Rydberg blockade on a 19-site patch of the triangular lattice, at detuning Δ = 0

19 atoms sit on a triangular grid of spacing 1 (dots are empty):
   .   .   1   2   3
 4   5   6   7   .   .
   8   9  10  11  12
 .   .  13  14  15  16
  17  18  19   .   .
A radius of 1.3 blockades 34 pairs. No such pair may be doubly excited. In units of half the Rabi frequency, H = −Σ σˣᵢ − Δk on the allowed configurations, where k counts excited atoms and Δ = 0. Bound the lowest energy E₀.

Bounds, including those on Hψ/ψ, ⟨k⟩ and the cliques' levels, are rounded outwards (lower ones down, upper ones up). Widths come from the printed bounds.

Keeping the blockade only inside the cliques {1,2,7}, {3}, {4,5,8}, {6,9,10}, {11,14,15}, {12,16}, {13,18,19}, {17} enlarges the space, which can only lower the energy. Each clique is then a superatom whose drive grows as √size, with lowest level −√3 > −1.733, −√2 > −1.415 and −√1 = −1, so E₀ ≥ −5×1.733 − 1.415 − 2×1 = −12.08.

Off-diagonal elements are ≤ 0, so E₀ ≥ min Hψ/ψ for any ψ > 0 (Barta). The N(k) configurations with k excitations leave at most F(k) atoms free to be excited. Take ψ = 0.63ᵏ. Then Hψ/ψ (last column) is lowest for an excited set that leaves the most free:
k | N | such a set | its free atoms | F | −k/0.63 − 0.63F ≥
0 | 1 | {} | {1…19} | 19 | −11.97
1 | 19 | {3} | {1,4…19} | 17 | −12.3
2 | 137 | {3,17} | {1,4…16,19} | 15 | −12.63
3 | 482 | {1,3,17} | {4,5,8…16,19} | 12 | −12.33
4 | 876 | {1,3,4,17} | {9…16,19} | 9 | −12.02
5 | 796 | {1,3,4,9,17} | {11,12,14,15,16,19} | 6 | −11.72
6 | 324 | {1,3,4,9,17,19} | {11,12,15,16} | 4 | −12.05
7 | 45 | {1,3,4,9,11,16,17} | {19} | 1 | −11.75
8 | 1 | {1,3,4,9,11,16,17,19} | {} | 0 | −12.7
So this ψ gives E₀ ≥ −12.70. From above, ψ = 0.55ᵏ weights the rows by N×0.3025ᵏ, mostly k = 0 (2.4%), k = 1 (13.6%), k = 2 (29.7%), k = 3 (31.6%), k = 4 (17.4%) and k = 5 (4.8%). The unrounded weights give ⟨k⟩ ≥ 2.647, so E₀ ≤ −(2/0.55)⟨k⟩ ≤ −9.62.

Now let ψ be any function of k. Barta gives E₀ ≥ −12.13 if every ratio r(k) = ψ(k+1)/ψ(k) has F(k)r(k) ≤ 12.13 − k/r(k−1). Rounding each down:
  r(0) = 12.13/19 → 0.6384
  r(1) = (12.13 − 1/0.6384)/17 → 0.6213
  r(2) = (12.13 − 2/0.6213)/15 → 0.594
  r(3) = (12.13 − 3/0.594)/12 → 0.5899
  r(4) = (12.13 − 4/0.5899)/9 → 0.5943
  r(5) = (12.13 − 5/0.5943)/6 → 0.6194
  r(6) = (12.13 − 6/0.6194)/4 → 0.6108
  r(7) = (12.13 − 7/0.6108)/1 → 0.6696
and finally 12.13 − 8/0.6696 ≈ 0.18 ≥ 0. This is a tridiagonal eigenproblem with squared off-diagonals (k+1)F(k) = 19, 34, 45, 48, 45, 36, 28, 8. Rayleigh's upper bound replaces F(k) by its mean (k+1)N(k+1)/N(k), giving 19, 2²×137/19 ≈ 28.8, 3²×482/137 ≈ 31.7, 4²×876/482 ≈ 29.1, 5²×796/876 ≈ 22.7, 6²×324/796 ≈ 14.7, 7²×45/324 ≈ 6.81, 8²×1/45 ≈ 1.42.

Or each excited atom brings its own factor:
atoms | neighbours | factor | true occupation ≈
3, 17 | 3: {2} | 0.84 | 0.39
4, 16 | 4: {5,8} | 0.67 | 0.26
1, 19 | 1: {2,6,7} | 0.64 | 0.23
2, 18 | 2: {1,3,7} | 0.55 | 0.08
8, 12 | 8: {4,5,9} | 0.55 | 0.13
5, 15 | 5: {4,6,8,9} | 0.5 | 0.08
6, 14 | 6: {1,5,7,9,10} | 0.55 | 0.09
7, 13 | 7: {1,2,6,10,11} | 0.55 | 0.08
9, 11 | 9: {5,6,8,10,13} | 0.67 | 0.13
10 | 10: {6,7,9,11,13,14} | 0.5 | 0.08
Of the 2681 configurations, none is worse than the first of these three:
  none excited, all free: −2×0.64 − 8×0.55 − 2×0.84 − 4×0.67 − 3×0.5 ≥ −11.540
  {1,3,5,10,15,17,19} excited, none free: −2/0.64 − 2/0.84 − 3/0.5 ≥ −11.506
  {1,3,4,9,11,16,17,19} excited, none free: −2/0.64 − 2/0.84 − 4/0.67 ≥ −11.477
So E₀ ≥ −11.540, against −12.70 with one factor.

Barta's and Rayleigh's bounds, each optimized separately, with parameters counted after symmetry and widths relative to the 9.9245 that driving provably gains:
  ψ(k), from the two tridiagonal eigenvalues (8 parameters): [−12.1293, −9.6466], 25%
  a factor per excited atom (10 parameters): [−11.5034, −9.8885], 16%
  × a function of k (17 parameters, 0.1 s): [−10.8727, −9.8935], 9.9%
  × a factor per free atom (25 parameters, 0.3 s): [−10.1041, −9.9226], 1.8%
  × pair factors at distance 2 in the blockade graph (44 parameters, 1 s): [−10.0270, −9.9230], 1.0%
  eigenvector (all 2681 configurations): [−9.9246, −9.9245]

Elsewhere ψ(k) gives [−4.26, −3.87] at Δ = −4, [−21.62, −17.74] at Δ = 2 and [−160.41, −160.07] at Δ = 20. For large Δ the ends approach −8Δ − 8/Δ and −8Δ − 1.42/Δ.